Bosons with density-assisted hopping on the body-centred cubic lattice at filling 1

Each site of the infinite body-centred cubic lattice holds any number of bosons, n = b†b. A site has 8 neighbours.
H = −Σ_⟨ij⟩ K_ij + Σ u_i, with K_ij = b_i†b_j + 0.1b_i†(n_i + n_j)b_j + h.c. and u = 4n(n − 1).
Bound e, the lowest energy per site at mean density ⟨n⟩ = 1.

Bounds are rounded outwards (lower ones down, upper ones up). Gaps come from the printed numbers.

Anderson's bound writes H as a sum of overlapping cluster Hamiltonians h, each at least its lowest level. A chemical potential handles the density: replacing u by v = u + 4n shifts e by 4. Each h conserves N = Σ n, so small N can be diagonalized (levels at or near the minimum are rounded down, to certified floors). For the tail of large N, h is bounded by a sum of one-site floors, since K_ij ≤ κ_i + κ_j with κ = 0.9n + 0.2n².
A bond has h = −K₁₂ + (1/8)(v₁ + v₂). On |1, 1⟩, |2, 0⟩ (symmetrized) it is [1, −2.2; −2.2, 2]. For N = 0…4 the lowest levels are 0, −0.5, −0.7562, −0.727, −0.406. For whole n the floor is 0.3n² − 0.9n ≥ 0.6n − 1.8 on each end, so h ≥ 0.6N − 3.6, which is at least −0.6 from N = 5 on. So e ≥ −4 + 4 × (−0.7562) ≥ −7.025.

For the star of bonds around a site, let h be 0.53u + 2.1n at the centre, plus the mean of 0.47u + 2.48n − 4K over its 8 neighbours. For N = 0…12 the lowest levels are 0, −0.469, −0.834, −1.127, −1.36, −1.542, −1.677, −1.765, −1.8098, −1.8106, −1.768, −1.683, −1.554, and none is below −1.383 from there to N = 24. For whole n the floor is 1.32n² − 3.62n ≥ 0.3n − 2.6 on the centre and 0.135n² − 0.375n ≥ 0.3n − 0.81 on each of 8 tips, so h ≥ 0.3N − 9.08, which is at least −1.58 from N = 25 on. The stars add up to H with u replaced by u + 4.58n, so e ≥ −4.58 − 1.8106 ≥ −6.391.

Trial states bound e from above. The best Gutzwiller product of one-site states that was found has probabilities P(0), P(1), … ≈ 0.286, 0.472, 0.202, 0.036, 0.004, <0.001, … with |⟨b⟩| = 0.98. From its unrounded amplitudes, on-site energy 2.673 and hopping −8.9 give e ≤ −6.227. Products of clusters of 2 sites, holding 1/8 of the bonds, give −6.229. Those of 4 sites, holding 1/4 of the bonds, give −6.232.

In the table, a cluster's bonds first have equal weights within a class, each with its share of its ends. Then each u, n and bond gets its own weight. The chemical potential is optimized for every entry. Sectors up to the listed N are certified one by one, on symmetric states, which hold the lowest level by Perron–Frobenius. Gaps from the reweighted bounds to −6.232 are relative to T = 8.89, the size of the hopping energy in the cluster product.
clusters | sites | N ≤ | states in the largest sector | e ≥ (equal) | e ≥ (reweighted) | gap | seconds
bonds | 2 | 24 | 13 | −7.025 | −7.025 | 8.9% | 0.1
4-rings | 4, 4 | 10 | 47 | −6.617 | −6.617 | 4.3% | 0.2
stars | 9 | 27 | 8859 | −6.392 | −6.391 | 1.8% | 5

For the stars, leaving the weights of n or of u unoptimized gives −6.391 or −6.392. With all weights free, also making equivalent sites agree on every P(n) up to n = 4 adds nothing visible. At the reweighted optimum (−6.391) the 9-site cluster has N = 9, and P(n) ≈ 0.270, 0.494, 0.204, 0.030, 0.002, <0.001, … on a site of degree 8, against 0.285, 0.474, 0.202, 0.036, 0.003, <0.001, … in the cluster product. Thus −6.391 ≤ e ≤ −6.232.

With the hopping scaled by s, using reweighted 4-rings:
s | e ≥ | Gutzwiller e ≤ | its largest |⟨b⟩|
1/4 | −0.669 | −0.292 | 0.74
1/2 | −2.404 | −1.984 | 0.92
3/4 | −4.460 | −4.041 | 0.96
5/4 | −8.823 | −8.479 | 0.99
As e is concave in s, the true hopping energy at s = 1 is at least (−8.823 + 6.232)/0.25 = −10.364 and at most (−6.232 + 2.404)/0.5 = −7.656.